Temple's inequality for two electrons on a triangle with three tails

The bonds ⟨ij⟩ are 1–2, 1–3, 1–4, 2–3, 2–5, 3–6. An up and a down electron hop with amplitude −t, and have energy U on the same site and V on bonded sites. Enclose the lowest eigenvalue E₀ for
  (a) t = 1; U = −8; V = −4
  (b) t = 1 on 1–2, 1–3, 2–3 and 2 elsewhere; U = 12; V = −1
  (c) t = 2; U = 3; V = −1

Bounds on energies and overlaps are rounded outwards (lower ones down, upper ones up). Percentages come from the rounded numbers as printed.

(a) Let ψ depend on the particles' sites, in the order named. No off-diagonal element is positive, so by Perron–Frobenius some ground state is nonnegative and has every symmetry. Up to the site permutations (1 2 3)(4 5 6) and (1 2)(4 5), and exchanging the electrons, the amplitudes (with their weights) are ψ₁ on [1,1] (3), ψ₂ on [1,2] (6), ψ₃ on [1,4] (6), ψ₄ on [1,5] (12), ψ₅ on [4,4] (3), ψ₆ on [4,5] (6). The weight w counts the configurations that share an amplitude. H is symmetric for the squared norm Σ wψ², and ⟨H⟩ = Σ wψ(Hψ)/Σ wψ². On the amplitudes, H acts as
  (Hψ)₁ = −8ψ₁ − 4ψ₂ − 2ψ₃
  (Hψ)₂ = −2ψ₁ − 6ψ₂ − 2ψ₄
  (Hψ)₃ = −ψ₁ − 4ψ₃ − 2ψ₄ − ψ₅
  (Hψ)₄ = −ψ₂ − ψ₃ − ψ₄ − ψ₆
  (Hψ)₅ = −2ψ₃ − 8ψ₅
  (Hψ)₆ = −2ψ₄

Delete row and column 1. What is left maps (1, 2, 1, 5, 1) to (−8, −15, −5, −44, −2), so none of its levels is below the smallest entry-by-entry ratio of the second vector to the first (Barta). By interlacing, the second level of these equations is at least β = −44/5. Then ⟨(H − E₀)(H − β)⟩ ≥ 0 gives E₀ ≥ ⟨H⟩ − σ²/(β − ⟨H⟩), for a state of variance σ² with ⟨H⟩ < β (Temple), while E₀ ≤ ⟨H⟩.

ψ = (4, 2, 1, 0, 1, 0) has Hψ = (−42, −20, −9, −3, −10, 0), and
  ⟨ψ|ψ⟩ = 48 + 24 + 6 + 3 = 81
  ⟨ψ|Hψ⟩ = −504 − 240 − 54 − 30 = −828
  ⟨Hψ|Hψ⟩ = 5292 + 2400 + 486 + 108 + 300 = 8586
So ⟨H⟩ = −828/81 = −92/9 ≤ −10.2222 and σ² = 8586/81 − (828/81)² ≈ 1.5062. In terms of the three sums, Temple's bound is (β⟨ψ|Hψ⟩ − ⟨Hψ|Hψ⟩)/(β⟨ψ|ψ⟩ − ⟨ψ|Hψ⟩), so E₀ ≥ [−(44/5)·(−828) − 8586]/[−(44/5)·81 + 828] = −361/32 ≥ −11.2813.

ψ = (14, 7, 3, 1, 3, 0) has Hψ = (−146, −72, −31, −11, −30, −2), and
  ⟨ψ|ψ⟩ = 588 + 294 + 54 + 12 + 27 = 975
  ⟨ψ|Hψ⟩ = −6132 − 3024 − 558 − 132 − 270 = −10116
  ⟨Hψ|Hψ⟩ = 63948 + 31104 + 5766 + 1452 + 2700 + 24 = 104994
So ⟨H⟩ = −10116/975 = −3372/325 ≤ −10.3753 and σ² = 104994/975 − (10116/975)² ≈ 0.0375. Then E₀ ≥ [−(44/5)·(−10116) − 104994]/[−(44/5)·975 + 10116] ≥ −10.3993. This state's squared overlap with the ground state is at least (β − ⟨H⟩)/(β − E₀) (Eckart), and so by the lower bound at least 0.984.

Hence −10.3993 ≤ E₀ ≤ −10.3753, a gap of 1.0% of the trial energy's depth below the best unsymmetrized configuration (at −8). Numerically (uncertified) E₀ ≈ −10.3809, so the lower bound has 77% of the slack.

(b) Now
  (Hψ)₁ = 12ψ₁ − 4ψ₂ − 4ψ₃
  (Hψ)₂ = −2ψ₁ − 3ψ₂ − 4ψ₄
  (Hψ)₃ = −2ψ₁ − ψ₃ − 2ψ₄ − 2ψ₅
  (Hψ)₄ = −2ψ₂ − ψ₃ − ψ₄ − 2ψ₆
  (Hψ)₅ = −4ψ₃ + 12ψ₅
  (Hψ)₆ = −4ψ₄

Delete row and column 4. What is left maps (1, 2, 2, 1, 1) to (−4, −8, −6, 4, 0), so β = −4.

ψ = (1, 3, 1, 2, 0, 1) has Hψ = (−4, −19, −7, −11, −4, −8), and
  ⟨ψ|ψ⟩ = 3 + 54 + 6 + 48 + 6 = 117
  ⟨ψ|Hψ⟩ = −12 − 342 − 42 − 264 − 48 = −708
  ⟨Hψ|Hψ⟩ = 48 + 2166 + 294 + 1452 + 48 + 384 = 4392
So ⟨H⟩ = −708/117 = −236/39 ≤ −6.0512 and σ² = 4392/117 − (708/117)² ≈ 0.9204. Then E₀ ≥ [−4·(−708) − 4392]/[−4·117 + 708] = −13/2 = −6.5.

ψ = (4, 13, 5, 8, 1, 5) has Hψ = (−24, −79, −31, −49, −8, −32), and
  ⟨ψ|ψ⟩ = 48 + 1014 + 150 + 768 + 3 + 150 = 2133
  ⟨ψ|Hψ⟩ = −288 − 6162 − 930 − 4704 − 24 − 960 = −13068
  ⟨Hψ|Hψ⟩ = 1728 + 37446 + 5766 + 28812 + 192 + 6144 = 80088
So ⟨H⟩ = −13068/2133 = −484/79 ≤ −6.1265 and σ² = 80088/2133 − (13068/2133)² ≈ 0.0121. Then E₀ ≥ [−4·(−13068) − 80088]/[−4·2133 + 13068] = −1159/189 ≥ −6.1323. This state's squared overlap with the ground state is at least 0.997.

Hence −6.1323 ≤ E₀ ≤ −6.1265, a gap of 0.11% of the trial energy's depth below the best unsymmetrized configuration (at −1). Numerically E₀ ≈ −6.12837, so the lower bound has 68% of the slack.

(c) Now
  (Hψ)₁ = 3ψ₁ − 8ψ₂ − 4ψ₃
  (Hψ)₂ = −4ψ₁ − 5ψ₂ − 4ψ₄
  (Hψ)₃ = −2ψ₁ − ψ₃ − 4ψ₄ − 2ψ₅
  (Hψ)₄ = −2ψ₂ − 2ψ₃ − 2ψ₄ − 2ψ₆
  (Hψ)₅ = −4ψ₃ + 3ψ₅
  (Hψ)₆ = −4ψ₄

Delete row and column 2. What is left maps (2, 4, 3, 2, 2) to (−10, −24, −18, −10, −12), so β = −6.

ψ = (3, 4, 2, 2, 0, 1) has Hψ = (−31, −40, −16, −18, −8, −8), and
  ⟨ψ|ψ⟩ = 27 + 96 + 24 + 48 + 6 = 201
  ⟨ψ|Hψ⟩ = −279 − 960 − 192 − 432 − 48 = −1911
  ⟨Hψ|Hψ⟩ = 2883 + 9600 + 1536 + 3888 + 192 + 384 = 18483
So ⟨H⟩ = −1911/201 = −637/67 ≤ −9.5074 and σ² = 18483/201 − (1911/201)² ≈ 1.5634. Then E₀ ≥ [−6·(−1911) − 18483]/[−6·201 + 1911] = −2339/235 ≥ −9.9532.

ψ = (9, 12, 5, 5, 2, 2) has Hψ = (−89, −116, −47, −48, −14, −20), and
  ⟨ψ|ψ⟩ = 243 + 864 + 150 + 300 + 12 + 24 = 1593
  ⟨ψ|Hψ⟩ = −2403 − 8352 − 1410 − 2880 − 84 − 240 = −15369
  ⟨Hψ|Hψ⟩ = 23763 + 80736 + 13254 + 27648 + 588 + 2400 = 148389
So ⟨H⟩ = −15369/1593 = −5123/531 ≤ −9.6478 and σ² = 148389/1593 − (15369/1593)² ≈ 0.0700. Then E₀ ≥ [−6·(−15369) − 148389]/[−6·1593 + 15369] ≥ −9.6671. This state's squared overlap with the ground state is at least 0.994.

Hence −9.6671 ≤ E₀ ≤ −9.6478, a gap of 0.22% of the trial energy's depth below the best unsymmetrized configuration (at −1). Numerically E₀ ≈ −9.6550, so the lower bound has 63% of the slack.